Model of an ion on its second red and first blue sidebands with a Kerr term: which of two sectors lies lower

A doublet (σz = ±1, σ₊ = σ₋† = |↑⟩⟨↓|) couples to an untruncated oscillator a. In units of a's quantum,
H = a†a + 0.5σz + 0.05a†²a² + 0.6(a²σ₊ + a†²σ₋) + 0.6(a†σ₊ + aσ₋).
E₁ is the lowest energy among the states that H connects to |0,↑⟩ (no quanta), and E₂ the same for |1,↓⟩. Enclose E₂ − E₁.

Bounds, which may include a small safety margin, are rounded outwards (lower ones down, upper ones up), and pivots are rounded down. Gaps come from the printed numbers.

First sector. aσ₋ annihilates |0,↑⟩, and a†²σ₋ and a†σ₊ alternately generate |0,↑⟩, |2,↓⟩, |3,↑⟩, |5,↓⟩, |6,↑⟩, …. In this chain d(n) = ⟨n|H|n⟩ and β(n) = ⟨n−1|H|n⟩², counting sites from 0.
|3j,↑⟩: d(2j) = 3j + 0.5 + 0.05(3j)(3j−1) = 0.45j² + 2.85j + 0.5, β(2j) = 0.36(3j).
|3j+2,↓⟩: d(2j+1) = (3j+2) − 0.5 + 0.05(3j+2)(3j+1) = 0.45j² + 3.45j + 1.6, β(2j+1) = 0.36(3j+2)(3j+1).
Thus d = 0.5, 1.6, 3.8, 5.5, 8, 10.3, 13.1, 16, … and β = 0, 0.72, 1.08, 7.2, 2.16, 20.16, 3.24, 39.6, ….

Second sector. a²σ₊ annihilates |1,↓⟩, and a†σ₊ and a†²σ₋ alternately generate |1,↓⟩, |2,↑⟩, |4,↓⟩, |5,↑⟩, |7,↓⟩, ….
|3j+1,↓⟩: d(2j) = (3j+1) − 0.5 + 0.05(3j+1)(3j) = 0.45j² + 3.15j + 0.5, β(2j) = 0.36(3j+1)(3j).
|3j+2,↑⟩: d(2j+1) = (3j+2) + 0.5 + 0.05(3j+2)(3j+1) = 0.45j² + 3.45j + 2.6, β(2j+1) = 0.36(3j+2).
Thus d = 0.5, 2.6, 4.1, 6.5, 8.6, 11.3, 14, 17, … and β = 0, 0.72, 4.32, 1.8, 15.12, 2.88, 32.4, 3.96, ….

In the first sector, ψ = (50, −34, 14, −7, 2, −1) has Σψ² = 3906 and Σdψ² = 1250 + 1849.6 + 744.8 + 269.5 + 32 + 10.3 = 4156.2, and the links subtract 2(1700√0.72 + 476√1.08 + 98√7.2 + 14√2.16 + 2√20.16) ≥ 4459.3, so ⟨H⟩ ≤ (4156.2 − 4459.3)/3906 ≤ −0.077. For any weight q > 0, a link can lower the energy by at most qψ(n)² + (β/q)ψ(n−1)², by a completed square. So H ≥ diag R, with R(n) = d(n) − q(n) − β(n+1)/q(n+1) and q(0) = 0. In the second sector, q(2j) = 3j+1 and q(2j+1) = 0.8(3j+2) give, for n ≥ 1,
R(2j) = 0.45j² + 3.15j + 0.5 − (3j+1) − 0.45 = 0.45j² + 0.15j − 0.95,
R(2j+1) = 0.45j² + 3.45j + 2.6 − 0.8(3j+2) − 0.36(3j+3) = 0.45j² − 0.03j − 0.08.
Beyond site 4, R(n) ≥ R(5) = 1.66 ≥ x = −0.002, so there the pivots of H − x, eliminated inwards by p(n) = d(n) − x − β(n+1)/p(n+1), are at least q(n). From q(5) = 6.4, rounding down:
p(4): 8.602 − 2.88/6.4 → 8.152
p(3): 6.502 − 15.12/8.152 → 4.647
p(2): 4.102 − 1.8/4.647 → 3.714
p(1): 2.602 − 4.32/3.714 → 1.438
p(0): 0.502 − 0.72/1.438 → 0.001
All are positive, so E₂ ≥ −0.002 > −0.077 ≥ E₁.

Conversely, for E₂, ψ = (20, −12, 7, −2, 1) has Σψ² = 598 and Σdψ² = 200 + 374.4 + 200.9 + 26 + 8.6 = 809.9, and the links subtract 2(240√0.72 + 84√4.32 + 14√1.8 + 2√15.12) ≥ 809.59, so ⟨H⟩ ≤ (809.9 − 809.59)/598 ≤ 0.001. For E₁, q(2j) = 0.8(3j) and q(2j+1) = 0.8(3j+2) give
R(2j) = 0.45j² + 2.85j + 0.5 − 0.8(3j) − 0.45(3j+1) = 0.45j² − 0.9j + 0.05,
R(2j+1) = 0.45j² + 3.45j + 1.6 − 0.8(3j+2) − 0.45 = 0.45j² + 1.05j − 0.45.
Beyond site 5, R(n) ≥ R(6) = 1.4 ≥ x = −0.079, and from q(6) = 7.2:
p(5): 10.379 − 3.24/7.2 → 9.929
p(4): 8.079 − 20.16/9.929 → 6.048
p(3): 5.579 − 2.16/6.048 → 5.221
p(2): 3.879 − 7.2/5.221 → 2.499
p(1): 1.679 − 1.08/2.499 → 1.246
p(0): 0.579 − 0.72/1.246 → 0.001
Hence 0.075 ≤ E₂ − E₁ ≤ 0.001 + 0.079 = 0.08.

With more digits, and the two gaps' sum relative to the splitting of about 0.0772:
last site kept | E₁ | E₂ | both gaps/splitting | decided | time
1 | [−0.40, 0.04] | [−0.35, 0.21] | 13 | no | 7 ms
2 | [−0.105, −0.032] | [−0.006, 0.025] | 1.3 | yes | 8 ms
4 | [−0.0791, −0.0767] | [−0.00087, −0.00027] | 0.039 | yes | 7 ms
5 | [−0.077960, −0.077890] | [−0.00074, −0.00059] | 0.0028 | yes | 5 ms
7 | [−0.07793635, −0.07793602] | [−0.00068789, −0.00068721] | 1.3e-5 | yes | 9 ms
So 0.0772481 ≤ E₂ − E₁ ≤ 0.0772492 from the last row, against 0 without the coupling. The last row's upper states have ⟨a†a⟩ ≈ 0.819 and ⟨σz⟩ ≈ 0.380, against ⟨a†a⟩ ≈ 1.49 and ⟨σz⟩ ≈ −0.513 (uncertified).

With the couplings scaled by λ:
λ | E₂ − E₁
0.25 | [0.0182, 0.0183]
0.5 | [0.0592, 0.0593]
0.75 | [0.0905, 0.0906]
1 | [0.0772, 0.0773]
1.25 | [0.0165, 0.0166]
1.5 | [−0.0353, −0.0352]
2 | [−0.0132, −0.0131]
Both levels are continuous in λ, so they cross between λ = 1.25 and 1.5.